Torsional levels of pyruvic acid

Let φ be the O(terminal)–C–C–O dihedral angle of pyruvic acid (SMILES CC(=O)C(=O)O), with the dihedral O–C–O–H near 0°. In cm⁻¹, on 2π-periodic functions,

H = −F d²/dφ² + V, F = 0.743, V = 489 + 251 cos φ − 252 cos 2φ + 21 cos 4φ + 7 cos 5φ.

V was fitted to MP2/def2-TZVP energies along a relaxed scan (rms error under 0.5 cm⁻¹ before rounding), and F to the inverse reduced moment of inertia; the rounded numbers define H. Let E₀ < E₁ < … be the levels whose states are even in φ. Bound the ground level E₀ and the spacings above it, and find what they prove about the shape of pyruvic acid. All claims are about this model, not about experiment.

Bounds, including derived ones, the tabulated min U and any figure marked "at least", are rounded outwards (lower ones down, upper ones up). Percentages come from the printed numbers.

Between 0° and 180°, V peaks at 78° (791.5). The well at 0° has V = 516.000 and V″ = 246.000, so its harmonic quantum is √(2·0.743·246.000) = 19.120 and its harmonic ground level 525.560. The well at 180° has V = 0.000 and V″ = 1098.00, so its harmonic quantum is √(2·0.743·1098.00) = 40.393 and its harmonic ground level 20.197.

For any S(φ), Barta's inequality with exp S gives E₀ ≥ min U, where U = V − 0.743(S″ + S′²). A cosine series S makes U a polynomial in cos φ, whose minimum is checked by Sturm's theorem.

S = −26.98 cos φ gives U ≈ 218.5776 + 230.9539 cos φ + 18.4224 cos 2φ + 21.0000 cos 4φ + 7.0000 cos 5φ, with the minimum 20.0268 at 172°.

S = −29.4248 cos φ − 0.6069 cos 2φ gives a U with the minima 20.05896 at 167° and 20.05892 at 180°.

S = −31.9652 cos φ − 1.62546 cos 2φ − 0.170543 cos 3φ gives a U with the minima 20.059776 at 72°, 20.059704 at 167° and 20.059698 at 180°.

cosines in S | best min U found | distance to the upper bound 20.060605, relative to the zero-point energy 20.1 | time
1 | 20.026 | 0.17% | 90 ms
2 | 20.0589 | 0.0085% | 100 ms
3 | 20.05969 | 0.0046% | 200 ms

Excited levels need another argument. Keep cos mφ for m ≤ M. Within the omitted waves H ≥ 0.743m², and only the first 5 of them couple back, so a finite matrix bounds every level from below. That floor passes E₇ only from m ≈ √(526.4/0.743) = 26.6. The upper ends are Ritz values, and the results after this table use M = 42. Rows that would repeat the one above are left out.

M | E₀ | E₇ | time
12 | [10.9, 20.3] | [240, 627] | 10 ms
18 | [20.06002, 20.06088] | [359, 572] | 20 ms
24 | [20.060604, 20.060605] | [483, 527] | 20 ms
30 | [20.060604, 20.060605] | [526.366706, 526.366707] | 40 ms

In this table Barta's bound with 3 cosines is passed at M = 18. The lowest harmonic level, 20.197, is too high by at least 0.13.

With E₁ in [99.2345, 99.2346], the spacing E₁ − E₀ is 79.173 to 79.174. The same truncation works in the other sector, where the bounds are subtracted before rounding. Among sin mφ, the lowest level is 39.852 to 39.853 above E₀. E₀ is about 771.4 below the lowest peak, at 78°.

Which levels belong to the well at 0°? A Ritz vector's residual, over the certified distance to the neighbouring levels, bounds the error in any probability (Davis–Kahan), here by 4×10⁻⁶. The weights from 0° to 78°, with its symmetric images, are:

level | energy | weight
E₀ | [20.060604, 20.060605] | ≤ 0.001
E₁ | [99.2345, 99.2346] | ≤ 0.001
E₂ | [176.3361, 176.3362] | ≤ 0.001
E₃ | [251.4278, 251.4279] | ≤ 0.001
E₄ | [324.5079, 324.5080] | ≤ 0.001
E₅ | [395.5049, 395.5050] | ≤ 0.001
E₆ | [464.2690, 464.2691] | ≤ 0.001
E₇ | [526.366706, 526.366707] | ≥ 0.999

So E₇ is the first of these levels to lie mostly in that range, and it is below the well's rim, 791.5. That conformer of pyruvic acid is 506.30 to 506.31 cm⁻¹ above the ground level. Against the well at 180°, the minima alone would say 516.00, and the harmonic levels 505.36.

Gaps and ratios use the printed bounds unless stated. Intermediate decimals and uncertified values are each rounded from full precision.